Exactly solvable pieces for the mixed-spin (5/2, 1) Heisenberg model on the square-hexagon-dodecagon lattice with centred dodecagons, J = (1, 1, 1, 1)

Spins 5/2 (A sites) and 1 (B sites) sit on the infinite square-hexagon-dodecagon lattice with centred dodecagons. Its 2D cell has 13 sites (A, B1 to B12), and B9(1,−1) is B9 shifted by (1,−1) cells. Each cell's 30 bonds form four symmetry classes:
class 1, J₁ = 1: B1–B3, B2–B9(1,−1), B4–B5, B6–B8(1,−1), B7–B12(0,−1), B10–B11(0,−1) (making dimers)
class 2, J₂ = 1: B1–B5, B2–B6, B3–B4, B7–B10, B8–B9, B11–B12 (making dimers)
class 3, J₃ = 1: B1–B2, B3–B7(1,0), B4–B8(1,0), B5–B11, B6–B10, B9–B12 (making dimers)
class 4, J₄ = 1: A–B1, A–B2, A–B3(−1,0), A–B4(−1,0), A–B5, A–B6, A–B7, A–B8, A–B9, A–B10, A–B11, A–B12 (spokes, making twelve-arm stars)
H = Σ J Sᵢ·Sⱼ counts each bond once, with ħ = 1. Bound the ground-state energy per site, e.

Decimal bounds are rounded outwards (lower ones down, upper ones up). Gaps and percentages come from the printed numbers.

Let cₖ be the mean of ⟨S·S⟩ over class k. The classes have 6/13, 6/13, 6/13 and 12/13 bonds per site, so e = (6/13)c₁ + (6/13)c₂ + (6/13)c₃ + (12/13)c₄. An operator inequality on a small piece, averaged over its symmetry copies, constrains c₁, c₂, c₃ and c₄ in any state. Minimizing e under such constraints gives a lower bound. A piece's sites are numbered as listed, and a sum of spins shares its letter with its quantum number.

Single bonds allow −2 ≤ c₁, c₂, c₃ ≤ 1 for spins 1 and 1 and −7/2 ≤ c₄ ≤ 5/2 for spins 1 and 5/2, so e ≥ −6, with the optimum c = (−2, −2, −2, −7/2).

Stars.
(a) On the four-arm star {B1, B2, B3, B5, A}, K = S₂+S₃+S₄+S₅ and T = S₁+K give S₁·K = (1/2)T(T+1) − (1/2)K(K+1) − 1, with minimum −13/2 at (K, T) = (11/2, 9/2) (next −11/2 at (9/2, 7/2), then −9/2 at (7/2, 5/2)). Its bonds 1–3 (class 1), 1–4 (class 2), 1–2 (class 3) and 1–5 (class 4) give c₁ + c₂ + c₃ + c₄ ≥ −13/2, which the last optimum's −19/2 violates.
(b) On the twelve-arm star {A, B1, B2, B5, B6, B7, B8, B9, B10, B11, B12, B3(−1,0), B4(−1,0)}, K = S₂+…+S₁₃ and T = S₁+K give S₁·K = (1/2)T(T+1) − (1/2)K(K+1) − 35/8, with minimum −65/2 at (K, T) = (12, 19/2) (next −30 at (11, 17/2), then −55/2 at (10, 15/2)). Its twelve bonds of class 4 give 12c₄ ≥ −65/2, which the last optimum's −42 violates.
By (a) and (b), e = (6/13)(c₁ + c₂ + c₃ + c₄) + (1/26)(12c₄) ≥ −3 − 5/4 = −17/4, now at c = (−1, −43/24, −1, −65/24).

Simplices.
(c) On the triangle {B1, B5, A}, T = S₁+S₂+S₃ gives S₁·S₂ + S₁·S₃ + S₂·S₃ = (1/2)T(T+1) − 51/8, with minimum −6 at T = 1/2 (next −9/2 at 3/2, then −2 at 5/2). Its bonds 1–2 (class 2) and 1–3, 2–3 (class 4) give c₂ + 2c₄ ≥ −6, which the last optimum's −173/24 violates.
The new optimum also rests on a piece of an earlier kind.
(d) On the two-arm star {B1, B2, B3}, K = S₂+S₃ and T = S₁+K give S₁·K = (1/2)T(T+1) − (1/2)K(K+1) − 1, with minimum −3 at (K, T) = (2, 1) (next −2 at (1, 0), then −1 at (1, 1) and (2, 2)). Its bonds 1–3 (class 1) and 1–2 (class 3) give c₁ + c₃ ≥ −3, which the last optimum's −2 satisfies.
By (d) and (c), e = (6/13)(c₁ + c₃) + (6/13)(c₂ + 2c₄) ≥ −18/13 − 36/13 = −54/13, now at c = (−2, −1, −1, −5/2).

Complete multipartite pieces.
(e) On the braced square {B1, A, B2, B5}, K = S₃+S₄ and T = S₁+S₂+K give S₁·S₂ + S₁·K + S₂·K = (1/2)T(T+1) − (1/2)K(K+1) − 43/8, with minimum −8 at (K, T) = (2, 1/2) (next −13/2 at (2, 3/2), then −6 at (1, 1/2)). Its bonds 1–4 (class 2), 1–3 (class 3) and 1–2, 2–3, 2–4 (class 4) give c₂ + c₃ + 3c₄ ≥ −8, which the last optimum's −19/2 violates.
The new optimum also rests on a piece of an earlier kind.
(f) The two-arm star {B1, B3, B5} has the levels of (d). Its bonds 1–2 (class 1) and 1–3 (class 2) give c₁ + c₂ ≥ −3, which the last optimum's −3 just meets.
By c₁ ≥ −2, (d), (f) and (e), e = (2/13)c₁ + (2/13)(c₁ + c₃) + (2/13)(c₁ + c₂) + (4/13)(c₂ + c₃ + 3c₄) ≥ −4/13 − 6/13 − 6/13 − 32/13 = −48/13, now at c = (−2, −1, −1, −2).

Pieces with weighted inner bonds.
(g) On the tailed triangle {B1, B3, B2, A}, K = S₃+S₄, L = S₂+K and T = S₁+L give 5S₁·L + 2S₃·S₄ = (5/2)T(T+1) − (5/2)L(L+1) + K(K+1) − 63/4, with minimum −49/2 at (K, L, T) = (3/2, 5/2, 3/2) and (5/2, 7/2, 5/2) (next −45/2 at (7/2, 9/2, 7/2)). Its bonds 1–2 (class 1), 1–3 (class 3) and 1–4, 3–4 (class 4), counted with their weights, give 5c₁ + 5c₃ + 7c₄ ≥ −49/2, which the last optimum's −29 violates.
(h) On the 5-site piece {B1, B3, A, B2, B5}, K = S₄+S₅, L = S₃+K, M = S₂+L and T = S₁+M give 5S₁·M + 2S₃·K = (5/2)T(T+1) − (5/2)M(M+1) + L(L+1) − K(K+1) − 55/4, with minimum −57/2 at (K, L, M, T) = (2, 3/2, 5/2, 3/2) and (2, 5/2, 7/2, 5/2) (next −53/2 at (2, 1/2, 3/2, 1/2) and (2, 7/2, 9/2, 7/2)). Its bonds 1–2 (class 1), 1–5 (class 2), 1–4 (class 3) and 1–3, 3–4, 3–5 (class 4), counted with their weights, give 5c₁ + 5c₂ + 5c₃ + 9c₄ ≥ −57/2, which the last optimum's −38 violates.
(i) On the bow tie {A, B1, B5, B2, B6}, K = S₂+S₃, L = S₄+S₅, M = K+L and T = S₁+M give 4S₁·M + 5S₄·S₅ + 5S₂·S₃ = 2T(T+1) − 2M(M+1) + (5/2)L(L+1) + (5/2)K(K+1) − 75/2, with minimum −40 at (K, L, M, T) = (1, 2, 3, 1/2) and (2, 2, 4, 3/2) (next −38 at (1, 1, 2, 1/2)), up to swapping like groups of sites. Its bonds 2–3, 4–5 (class 2) and 1–2, 1–3, 1–4, 1–5 (class 4), counted with their weights, give 10c₂ + 16c₄ ≥ −40, which the last optimum's −42 violates.
By (g), (h) and (i), e = (1/65)(5c₁ + 5c₃ + 7c₄) + (1/13)(5c₁ + 5c₂ + 5c₃ + 9c₄) + (1/130)(10c₂ + 16c₄) ≥ −49/130 − 57/26 − 4/13 = −187/65, now at c = (−43/30, 4/15, 4/15, −8/3).

Trial states give upper bounds.
Point the spins in a plane, with A at 0°, B1 at 110°, B2 at 210°, B3 at 270°, B4 at 20°, B5 at 220°, B6 at 215°, B7 at 220°, B8 at 150°, B9 at 145°, B10 at 115°, B11 at 140°, B12 at 245°, and turn them by 130° and 225° per cell along the two axes. Then c₁ = cos 160°, c₂ = (1/3)cos 5° + (1/3)cos 105° + (1/3)cos 110°, c₃ = (1/3)cos 80° + (2/3)cos 100° and c₄ = (5/12)cos 110° + (5/12)cos 115° + (5/6)cos 140° + (5/12)cos 145° + (5/12)cos 150°, so e ≤ −1.9310.
Put B2, B3, B5, B6, B7, B8, B9, B10, B11 and B12 down and A, B1 and B4 up, reversing with each step along the second axis. Then 6 of 6, 2 of 6, 2 of 6 and 10 of 12 bonds are antiparallel, so c = (−1, 1/3, 1/3, −5/3) and e ≤ −22/13 < −1.6923.
On each antiparallel bond, with i up and j down, now apply exp(−2iθ SˣᵢSʸⱼ), and write s = sin θ, u = cos θ. These gates commute, and a partner of spin S shortens a site's mean spin by u^(2S). Summing 2S over a site's partners gives m = 20 (A), 6 (B1, B4), 9 (B2, B3, B5, B8) and 7 (B6, B7, B9, B10, B11, B12). With g = uᵐ⁻¹, a gated bond's ⟨S·S⟩ is multiplied by gᵢgⱼ + s(gᵢ + gⱼ), and any other's by u^(2S) for each partner that its ends don't share:
  c₁ = −(1/3)u¹² − (1/3)u¹³ − (1/3)u¹⁴ − (1/3)su⁵ − su⁶ − (2/3)su⁸
  c₂ = (1/3)u⁴ + (1/3)u⁶ − (1/3)u¹³ − (1/3)su⁵ − (1/3)su⁸
  c₃ = (1/3)u⁴ + (1/3)u⁶ − (1/3)u¹³ − (1/3)su⁵ − (1/3)su⁸
  c₄ = (5/12)u¹⁸ − (5/4)u²⁵ − (5/6)u²⁷ − (5/4)su⁶ − (5/6)su⁸ − (25/12)su¹⁹
At s = 0.1, c ≈ (−1.13034, 0.27335, 0.27335, −1.84010) and e ≤ −1.9679.
Or isolate the triangle {B2, B6, A}, the squares {B1, B4, B3, B5} and {B7, B11(0,−1), B10, B12(0,−1)} and the bond {B8, B9}, repeated in every cell. Rotation-averaged ground states make all other bonds vanish. On {B2, B6, A}, the levels are those of (c). On {B1, B4, B3, B5}, K = S₁+S₂, L = S₃+S₄ and T = K+L give K·L = (1/2)T(T+1) − (1/2)L(L+1) − (1/2)K(K+1), with minimum −6 at (K, L, T) = (2, 2, 0). So e ≤ (−6 − 2 × 6 − 2)/13 = −20/13 < −1.5384.

Each row keeps the pieces above it, except in the last column. Gaps run from the exact fractions above to the −1.9679 of the gated state, relative to its magnitude.
pieces added | inequalities kept for these pieces (the strongest for each left side) | e ≥ | gap | e ≥ from these and single bonds
single bonds | 8 | −6.0000 | 205% | −6.0000
stars | 12 | −4.2500 | 116% | −4.2500
simplices | 2 | −4.1539 | 111% | −4.6154
complete multipartite pieces | 3 | −3.6924 | 88% | −3.8462
pieces with weighted inner bonds | 73 | −2.8770 | 46% | −2.8770
The last column also rests on:
  2c₁ + 2c₂ ≥ −6, from equal weights on the square {B1, B4, B3, B5} (opposite corners first)
  for simplices, e = (6/13)c₁ + (6/13)c₃ + (6/13)(c₂ + 2c₄) ≥ −12/13 − 12/13 − 36/13 = −60/13
  for complete multipartite pieces, e = (4/13)c₁ + (2/13)c₃ + (1/13)(2c₁ + 2c₂) + (4/13)(c₂ + c₃ + 3c₄) ≥ −8/13 − 4/13 − 6/13 − 32/13 = −50/13
Of the inequalities kept in all rows together, 80 aren't printed above, as no bound in the table needs them.

So −2.8770 ≤ e ≤ −1.9679. The gated state leaves slack 7.3344 in (g), 9.0209 in (h) and 13.2919 in (i). Multiplied by 1/65, 1/13 and 1/130, that is 12%, 76% and 11% of the gap of 0.9091 (99% in all, owing to rounding). With e ≤ −1.9679, single bonds and the lettered inequalities force −2.709 ≤ c₄ ≤ 0.369.

Varying J₂ alone also uses:
  c₁ + c₂ + c₃ ≥ −4, from equal weights on the three-arm star {B1, B2, B3, B5}
  7c₂ + 4c₄ ≥ −14, from weights 7 (2–3) and 2 (1–2, 1–3) on the triangle {A, B1, B5}
  6c₂ + 8c₄ ≥ −20, from weights 3 (2–3, 4–5) and 2 (1–2, 1–3, 1–4, 1–5) on the bow tie {A, B1, B5, B2, B6}
  7c₁ + 7c₂ + 7c₃ + 11c₄ ≥ −75/2, from weights 7 (1–2, 1–3, 1–4, 1–5) and 2 (3–4, 3–5) on the 5-site piece {B1, B3, A, B2, B5}
The bound is then a broken line:
J₂ | optimal c | e ≥
0 to 3/8 | (−173/120, 1/3, 1/3, −65/24) | −783/260 + (2/13)J₂
3/8 to 9/8 | (−43/30, 4/15, 4/15, −8/3) | −3 + (8/65)J₂
9/8 to 23/20 | (−7/5, 0, 1/5, −5/2) | −186/65
23/20 to 27/20 | (−29/20, −1, −1/10, −7/4) | −303/130 − (6/13)J₂
27/20 to 7/4 | (−58/35, −8/7, −1/5, −3/2) | −204/91 − (48/91)J₂
7/4 to 2 | (−1, −116/77, −115/77, −19/22) | −150/77 − (696/1001)J₂